The size of the ground state of the hyperbolic screened Coulomb potential, from energies alone

In the continuum in three dimensions, H = −½∇² + V(r) in atomic units, with V(r) = −0.02/sinh(0.02r). Without its wavefunction, bound the ground state's kinetic energy ⟨T⟩, ⟨r²⟩, ⟨1/r⟩, the probability P of r < 2.5, and the polarizability α, defined by the second-order shift −½αF² under a potential Fz. Each gap is relative to the middle of its interval.

Bounds are rounded outwards (lower ones down, upper ones up), and the least transition energy Δ is rounded down. Gaps and other percentages come from the printed numbers.

Validated node counts give −0.4999001 < E < −0.4999 for the ground state, and put the lowest p level above −0.1246676. So every dipole transition costs at least Δ = 0.375232. The Thomas–Reiche–Kuhn sum Σ(Eₙ − E)|⟨n|z|0⟩|² = 0.5 then gives ⟨r²⟩ ≤ 1.5/Δ ≤ 3.9976 and ⟨T⟩ ≥ 3Δ/4 ≥ 0.28142 (Bertlmann–Martin).

For any f, the ground-state energy E(δ) of H + δf is concave in δ, with slope ⟨f⟩ at 0. So ⟨f⟩ lies between (E(δ) − E)/δ and (E − E(−δ))/δ, which need only lower bounds on E(±δ) and the upper bound on E. A numerical wavefunction was used to choose the size of δ, but any δ gives valid bounds.

For f = T, which changes the mass:
δ | E(δ) above | lower | E(−δ) above | upper | gap
0.1 | −0.4545 | 0.45 | −0.5555 | 0.56 | 22%
0.02 | −0.490095 | 0.490 | −0.510107 | 0.511 | 4.2%
0.004 | −0.4979076 | 0.4981 | −0.5019085 | 0.5022 | 0.82%

For f = r², H − δf is unbounded below, which gives no upper bound:
δ | E(δ) above | lower
0.02 | −0.44783 | 2.60
0.004 | −0.488351 | 2.88
0.0008 | −0.4975208 | 2.974

For f = 1/r:
δ | E(δ) above | lower | E(−δ) above | upper | gap
0.05 | −0.451145 | 0.975 | −0.551155 | 1.026 | 5.1%
0.01 | −0.489950 | 0.995 | −0.509952 | 1.006 | 1.1%
0.002 | −0.4979019 | 0.9990 | −0.5019023 | 1.0012 | 0.22%

For P, f is 1 inside r = 2.5 and 0 outside:
δ | E(δ) above | lower | E(−δ) above | upper | gap
0.05 | −0.456582 | 0.866 | −0.544060 | 0.884 | 2.1%
0.01 | −0.4911629 | 0.8737 | −0.5086707 | 0.8771 | 0.39%
0.002 | −0.4981499 | 0.87505 | −0.5016516 | 0.87580 | 0.086%

From ⟨T⟩ ≤ 0.5022, Heisenberg's inequality gives ⟨r²⟩ ≥ 1.125/⟨T⟩ ≥ 2.2401, and its Coulomb version gives ⟨1/r⟩ ≤ √(⟨T⟩/0.5) ≤ 1.0022. The first is exact for a Gaussian and the second for an exponential. At the uncertified true values, ⟨T⟩ ≈ 0.50010, ⟨r²⟩ ≈ 2.9991 and ⟨1/r⟩ ≈ 1.0001, these two inequalities miss by 25% and at most 0.02%, while the sum rule misses ⟨r²⟩ by 33% and ⟨T⟩ by 44%.

Altogether 2.974 ≤ ⟨r²⟩ ≤ 3.9976. Since α = 2Σ|⟨n|z|0⟩|²/(Eₙ − E), Cauchy–Schwarz with the sum rule gives α ≥ ⟨r²⟩²/2.25 ≥ 3.9 (Kirkwood), and replacing each denominator by Δ gives α ≤ 2⟨r²⟩/(3Δ) ≤ 7.2.

The same steps for other parameters, each with its own small δ:
- V = −0.05/sinh(0.05r) has Δ = 0.37642 and 0.2823 ≤ ⟨T⟩ ≤ 0.5027, so 2.237 ≤ ⟨r²⟩ ≤ 3.985, which miss the uncertified 2.9944 by 25% and 33%. Concavity gives ⟨r²⟩ ≥ 2.969, so 3.91 ≤ α ≤ 7.06.
- V = −0.1/sinh(0.1r) has Δ = 0.38035 and 0.2852 ≤ ⟨T⟩ ≤ 0.5045, so 2.229 ≤ ⟨r²⟩ ≤ 3.944, which miss the uncertified 2.9783 by 25% and 32%. Concavity gives ⟨r²⟩ ≥ 2.954, so 3.87 ≤ α ≤ 6.92.
- V = −0.4/sinh(0.4r) has Δ = 0.41815 and 0.3136 ≤ ⟨T⟩ ≤ 0.5322, so 2.113 ≤ ⟨r²⟩ ≤ 3.588, which miss the uncertified 2.7717 by 24% and 29%. Concavity gives ⟨r²⟩ ≥ 2.753, so 3.36 ≤ α ≤ 5.73.
- V = −1/sinh(r) has Δ = 0.33193 and 0.2489 ≤ ⟨T⟩ ≤ 0.5804, so 1.938 ≤ ⟨r²⟩ ≤ 4.52, which miss the uncertified 2.5820 by 25% and 75%. Concavity gives ⟨r²⟩ ≥ 2.563, so 2.91 ≤ α ≤ 9.08.